Lowest level of a quantum-well structure with 250 meV barriers

In this cross-section the outer rectangles reach to infinity. The inner columns are 6, 4 and 3 nm wide, and the inner rows, from the top, 5 and 6 nm high.

  1   [2]   3    4    5
  6   [7]  [8]  [9]  10
 11  [12] [13] [14] [15]
 16   17  [18]  19   20

Brackets mark the well material, with V = 0 and effective mass m = 0.067. Elsewhere V = 250 meV and m = 0.092. Bound the lowest level E of −∇·c∇ + V in the plane, where c = (38.1/m) meV·nm², and its binding energy below the continuum of the quantum wells. Where is the coarse lower bound's slack?

Bounds, including those on the binding energy, are rounded outwards (lower ones down, upper ones up). Gaps and binding energies come from the printed bounds.

In meV and nm, c = 568.7 in the well and 414.1 outside. Motion along any one column or row costs at least that line's one-dimensional lowest level ε.

line | well widths | ε ≥
column 1, 6, 11, 16 | no well | 250
column 2, 7, 12, 17 | unbounded | 0
column 3, 8, 13, 18 | unbounded | 0
column 4, 9, 14, 19 | 11 nm | 26.4
column 5, 10, 15, 20 | 6 nm | 61
row 1, 2, 3, 4, 5 | 6 nm | 61
row 6, 7, 8, 9, 10 | 13 nm | 20.4
row 11, 12, 13, 14, 15 | unbounded | 0
row 16, 17, 18, 19, 20 | 4 nm | 96.2

The outermost lines put the continuum's edge between 61.0678 and 61.0679. With ε as the potential along the other axis, and the smaller c throughout, the adiabatic bound is E ≥ 17.7 by columns and 23.7 by rows. Hard walls around a 13×11 nm rectangle give E ≤ 568.7×290π²/20449 ≤ 79.6, too high to show binding.

Hersch's method gives each shared border its own number p, and adds p∫ψ² over that border to the energy on one side and −p∫ψ² on the other, which changes nothing in total. Each rectangle then separates into intervals with these Robin coefficients at their ends (c∂ψ/∂n + pψ = 0), and E is at least the lowest rectangle's level. The table gives each interval's two coefficients and its ground state, with rounded constants and coordinates measured within the rectangle, and adds up the exact levels, each rounded down.

rectangle | x ends: ground state | y ends: ground state | level ≥
1 | (open, −292): exp(0.705x) | (−46, open): exp(−0.111y) | 250 − 205.9 − 5.2 = 38.9
2 | (292, 174): sin(0.304x + 0.53) | (−94, open): exp(−0.165y) | 52.5 − 15.6 = 36.9
3 | (−174, 14): cosh(0.442(4−x) + 0.077) | (−234, open): exp(−0.565y) | 250 − 80.9 − 132.3 = 36.8
4 | (−14, 258): sin(0.328(3−x) + 0.48) | (−326, open): exp(−0.787y) | 250 + 44.5 − 256.7 = 37.8
5 | (−258, open): exp(−0.623x) | (−146, open): exp(−0.353y) | 250 − 160.8 − 51.5 = 37.7
6 | (open, −302): exp(0.729x) | (2, 46): cos(0.141y − 0.034) | 250 − 220.3 + 8.1 = 37.8
7 | (302, 2): sin(0.204x + 0.37) | (−6, 94): cos(0.152y + 0.069) | 23.5 + 13.0 = 36.5
8 | (−2, 66): cos(0.155x + 0.023) | (−12, 234): sin(0.202(5−y) + 0.46) | 13.6 + 23.2 = 36.8
9 | (−66, 224): sin(0.191(3−x) + 0.45) | (−46, 326): sin(0.167(5−y) + 0.28) | 20.7 + 15.9 = 36.6
10 | (−224, open): exp(−0.541x) | (−194, 146): cosh(0.470(5−y) + 0.97) | 250 − 121.2 − 91.4 = 37.4
11 | (open, −308): exp(0.744x) | (262, −2): sin(0.206y + 0.31) | 250 − 229.1 + 17.4 = 38.3
12 | (308, −30): sin(0.161x + 0.29) | (242, 6): sin(0.198y + 0.44) | 14.7 + 22.3 = 37.0
13 | (30, 50): cos(0.183x − 0.28) | (144, 12): cos(0.179y − 0.96) | 18.9 + 18.1 = 37.0
14 | (−50, 100): sin(0.113(3−x) + 0.57) | (218, 46): sin(0.229y + 0.54) | 7.2 + 29.7 = 36.9
15 | (−100, open): exp(−0.176x) | (292, 194): sin(0.310y + 0.54) | −17.6 + 54.6 = 37.0
16 | (open, −138): exp(0.333x) | (open, −262): exp(0.633y) | 250 − 46.0 − 165.8 = 38.2
17 | (138, −172): cosh(0.416x + 1.1) | (open, −242): exp(0.584y) | 250 − 71.7 − 141.5 = 36.8
18 | (172, 188): cos(0.360x − 0.70) | (open, −144): exp(0.253y) | 73.7 − 36.5 = 37.2
19 | (−188, 50): cosh(0.485(3−x) + 0.25) | (open, −218): exp(0.526y) | 250 − 97.4 − 114.8 = 37.8
20 | (−50, open): exp(−0.121x) | (open, −292): exp(0.705y) | 250 − 6.1 − 205.9 = 38.0

Hence E ≥ 36.5, set by rectangle 7. Subdividing tightens this. Each row below uses the optimal p on its grid for the lower bound, and Rayleigh–Ritz with piecewise biquadratic functions for the upper one. Those end in exponential tails.

parts per inner side | per open side | numbers p | lower | upper | gap/binding | time
1 | 1 | 31 | 36.99 | 40.86 | 17% | 6 ms
2 | 2 | 142 | 37.78 | 38.31 | 2.3% | 20 ms
4 | 4 | 604 | 38.01 | 38.13 | 0.52% | 50 ms
8 | 8 | 2488 | 38.087 | 38.118 | 0.14% | 0.2 s
16 | 17 | 10676 | 38.1090 | 38.1166 | 0.033% | 1.4 s

It binds by 22.9512 to 22.9589 meV (the table divides by the first), where the adiabatic bound allows 37.4 and the certificate 24.6.

With undivided rectangles, the best p makes all 20 levels equal, and their Lagrange multipliers act as probabilities. On the best trial state the 20 inequalities have a total slack of 38.1166 − 36.99 ≈ 1.1. The shares, uncertified, are:

rectangle | multiplier | trial probability | slack
13 | 20.7% | 21.4% | 3.3%
12 | 16.4% | 17.5% | 4.0%
7 | 15.9% | 16.2% | 8.1%
8 | 14.3% | 14.4% | 6.0%
14 | 9.7% | 9.6% | 3.7%
15 | 5.9% | 5.1% | 6.4%
9 | 4.9% | 4.9% | 3.2%
2 | 5.6% | 4.4% | 10.0%
18 | 2.9% | 2.5% | 5.0%
3 | 0.8% | 0.8% | 15.7%
10 | 0.6% | 0.7% | 15.0%
17 | 0.6% | 0.7% | 11.4%
19 | 0.5% | 0.5% | 6.1%
4 | 0.1% | 0.2% | 0.7%
the other six together | 1.1% | 1.1% | 1.4%